The hyperfine ground state of a trapped electron with 52 nuclei

A spin 1/2, S₁, has H = Σ A S₁·I (model values, MHz) with 6 × ¹⁹F (I = 1/2, A = 50), 6 × ³⁵Cl (I = 3/2, A = 30), 8 × ³⁹K (I = 3/2, A = 15), 8 × ¹⁹F (I = 1/2, A = 12) and 24 × ³⁹K (I = 3/2, A = 5). Bound the lowest energy E₀.

Bounds are rounded outwards (lower ones down, upper ones up), term by term in the sums for δ. Errors come from the printed bounds.

E₀ is at least the sum of the minima of H's parts, and for spins a ≤ b a dot product lies between −a(b+1) and ab. Nucleus by nucleus, E₀ ≥ −6×50×(1/2)×(1/2 + 1) − 6×30×(1/2)×(3/2 + 1) − 8×15×(1/2)×(3/2 + 1) − 8×12×(1/2)×(1/2 + 1) − 24×5×(1/2)×(3/2 + 1) = −822.

Call the groups' total spins S₂ to S₆. A star of bonds has no sign problem, so by Perron–Frobenius the ground state has each at its largest size, K = 6×1/2 = 3 for S₂, 6×3/2 = 9 for S₃, 8×3/2 = 12 for S₄, 8×1/2 = 4 for S₅ and 24×3/2 = 36 for S₆. Lieb–Mattis gives its total spin, S = |3 + 9 + 12 + 4 + 36 − 1/2| = 127/2. The collinear state gives E₀ ≤ −(1/2)×(50×3 + 30×9 + 15×12 + 12×4 + 5×36) = −414, and group by group E₀ ≥ −50×(1/2)×(3 + 1) − 30×(1/2)×(9 + 1) − 15×(1/2)×(12 + 1) − 12×(1/2)×(4 + 1) − 5×(1/2)×(36 + 1) = −470.

Slice the couplings into nested layers, each with one coupling to a sum of spins S(…):
  20 S₁·S₂ ≥ −20×(1/2)×(3 + 1) = −40
  15 S₁·S(2,3) ≥ −15×(1/2)×(12 + 1) = −97.5
  3 S₁·S(2,3,4) ≥ −3×(1/2)×(24 + 1) = −37.5
  7 S₁·S(2,3,4,5) ≥ −7×(1/2)×(28 + 1) = −101.5
  5 S₁·S(2…6) ≥ −5×(1/2)×(64 + 1) = −162.5
So E₀ ≥ −439.

For spin 1/2 and A > 0 the ground state has every group up and the central spin down, mixed with single flip-flops. Its energy is −ΣAK/2 − δ, where the secular equation reads δ = Σ A²K/(2ΣAK + 2δ − A). Here 2ΣAK = 1656 and A²K = 50²×3 = 7500, 30²×9 = 8100, 15²×12 = 2700, 12²×4 = 576, 5²×36 = 900. The right side falls with δ, so upper and lower bounds alternate, starting from half the largest A:
  δ ≤ 25 gives δ ≥ 7500/1656 + 8100/1676 + 2700/1691 + 576/1694 + 900/1701 ≥ 4.52 + 4.83 + 1.59 + 0.34 + 0.52 = 11.8
  δ ≥ 11.8 gives δ ≤ 7500/1629.6 + 8100/1649.6 + 2700/1664.6 + 576/1667.6 + 900/1674.6 ≤ 4.61 + 4.92 + 1.63 + 0.35 + 0.54 = 12.05
  δ ≤ 12.05 gives δ ≥ 7500/1630.1 + 8100/1650.1 + 2700/1665.1 + 576/1668.1 + 900/1675.1 ≥ 4.6 + 4.908 + 1.621 + 0.345 + 0.537 = 12.011
  δ ≥ 12.011 gives δ ≤ 7500/1630.022 + 8100/1650.022 + 2700/1665.022 + 576/1668.022 + 900/1675.022 ≤ 4.602 + 4.91 + 1.622 + 0.346 + 0.538 = 12.018
So E₀ ≥ −(1656/4 + 12.018) = −426.018, and E₀ ≤ −426.011.

From above, couple spins of sizes a and b to c (a ⊗ b → c), step by step. In a coupled state Sᵢ acts as gᵢS(X) (projection theorem), with g = 1 at first. Joining X to Y adds the energy G times the product S(X)·S(Y), where G = Σ A gᵢgⱼ over the bonds between them:
  Align S(2,3,4,5) to 28: g = 3/28 for spin 3, 1/7 for spin 4, 9/28 for spin 9 and 3/7 for spin 12.
  S₁ with S(2,3,4,5), 1/2 ⊗ 28 → 55/2: product (783.75 − 0.75 − 812)/2 = −14.5, G = 50×(3/28) + 30×(9/28) + 15×(3/7) + 12×(1/7) = 162/7, energy −2349/7; g scales by (0.75 − 14.5)/783.75 = −1/57 and 58/57.
  S(1…5) with S₆, 55/2 ⊗ 36 → 127/2: product (4095.75 − 783.75 − 1332)/2 = 990, G = 5×(−1/57) = −5/57, energy −1650/19.
So E₀ ≤ −2349/7 − 1650/19 < −422.41, with S = 127/2.

Diagonalizing 6 states certifies −426.0144 ≤ E₀ ≤ −426.0143 MHz. Measured from the upper end, and relative to the 12.0143 that it gains below the collinear state, the errors are 3296% for nuclei, 366% for groups, 108% for layers, 0.031% for δ's lower bound on E₀ and 30% for the coupled state. At total Sᶻ = 127/2, ⟨Sᶻ⟩ ≈ −0.486 for S₁, 2.994 for S₂, 8.994 for S₃, 11.998 for S₄, 4.000 for S₅ and 35.999 for S₆, which add up to it apart from rounding.